Stark shift of propargyl isocyanate at 2 kV/cm

Treat propargyl isocyanate (SMILES C#CCN=C=O), with the dihedral C–C–N–C near 180°, as a rigid rotor with principal axes a, b and c, ignoring nuclear spin and any torsion or inversion (whose tunnelling can average away a component of a real dipole). Its calculated dipole (B3LYP/def2-SVPD) is 2.31 D along the a axis and 1.45 D along the b axis. With no angular momentum about the field, a state is a function of the field's direction n = (x, y, z) in the frame (a, b, c). In GHz, with its rounded rotational constants, a coupling of 0.5034 per D·kV/cm and L = −i n×∇ on the unit sphere,

H = 27.76 L_x² + 1.471 L_y² + 1.409 L_z² − 2.33x − 1.46y.

Bound its lowest eigenvalue E, and how well 2 kV/cm orients the dipole. All claims are about this model, not about experiment.

Bounds, including derived ones and any figure marked "at least", are rounded outwards (lower ones down, upper ones up), and the field term's minimum is rounded down. Gaps and percentages come from the printed bounds.

The field term alone gives E ≥ −2.74964. To use the kinetic energy, take Barta's bound E ≥ min Hψ/ψ with ψ = exp(k·n). The linear part of this local energy is (2.88k_x − 2.33)x + (29.169k_y − 1.46)y, when k_z = 0, and the rest is −27.76(n×k)_x² − 1.471(n×k)_y² − 1.409(n×k)_z². Cancelling the linear part, with k ≈ (0.809, 0.0501, 0), proves E ≥ −1.033. The better choice k = (0.6, 0.048, 0) has

Hψ/ψ ≈ −0.602x − 0.0599y − 0.0032x² + 0.0812xy − 0.5072y² − 0.5935z².

Add 0.594(x² + y² + z² − 1), which is zero, and complete the squares:

0.5908(x + 0.06869y − 0.5095)² + 0.08397(y − 0.1104)² + 0.000481z² − 0.7484.

Done in exact fractions, this gives E ≥ −0.749.

From above, k = (0.7, 0.05, 0) has |⟨n⟩| = coth 2|k| − 1/(2|k|) = 0.416045, with |k| = 0.701783, and energy (0.416045/0.701783)(1.44·0.7² + 14.5845·0.05² − 2.33·0.7 − 1.46·0.05). Hence E ≤ −0.5702.

For a convergent ladder, keep the spherical harmonics up to J, and within the rest replace the field term by its minimum, about −2.74964. That lowers H and leaves only shell J + 1 coupled; higher shells lie above 1.409(J + 2)(J + 3) − 2.74964. At J = 0 the coupled levels solve E = −2.33²/[3(0.130 − E)] − 1.46²/[3(26.419 − E)], the rest of shell 1 lies at 26.481, and the bound is the least of all these.

J | lower | Ritz (upper) | gap/|E| | time
0 | −1.3 | 0 | 226% | 7 ms
1 | −0.584 | −0.551 | 5.7% | 5 ms
2 | −0.57435 | −0.57411 | 0.042% | 6 ms
3 | −0.57431449 | −0.57431395 | 9.4×10⁻⁵% | 8 ms
4 | −0.57431445 | −0.57431444 | 1.7×10⁻⁶% | 7 ms

So the exponentials miss E by 30% from below and 0.72% from above, and the ladder passes them at J = 1 and J = 2. Second-order perturbation theory, −(2.33²/2.88 + 1.46²/29.169)/3 = −0.6527, is too low by at least 0.078. Harmonic libration about the field, with quanta 2.784 and 6.989, gives half their sum less 2.74964, or 2.1369, too high by at least 2.7. Taken alone, the dipole along a gives [−0.55275, −0.55274] and the dipole along b gives [−0.024356, −0.024355]; their sum is too low by at least 0.0027.

E is concave in the field, and its slope against the relative field is −√(2.33² + 1.46²)⟨cos⟩, for the angle between dipole and field. At 1.98 and 2.02 kV/cm it is at least −0.56406 and −0.584635, against at most −0.574314 midway. So (−0.56406 + 0.574314)/0.01 ≤ √(2.33² + 1.46²)⟨cos⟩ ≤ (−0.574314 + 0.584635)/0.01, and for propargyl isocyanate ⟨cos⟩ lies in [0.3729, 0.3754]. The last Ritz state has ⟨n⟩ = (0.423, 0.03, 0), uncertified, for a dipole along (0.847, 0.531, 0). The next eigenvalue of this H, 2.88 above E without a field, lies in [3.162489, 3.162490] by the last row's matrices, which is 3.73680 to 3.73681 above it.

Gaps and ratios use the printed bounds unless stated. Intermediate decimals and uncertified values are each rounded from full precision, but the libration estimate uses the printed ones. The comparisons with E use the table's best bounds, which are tighter than the worked exponentials'.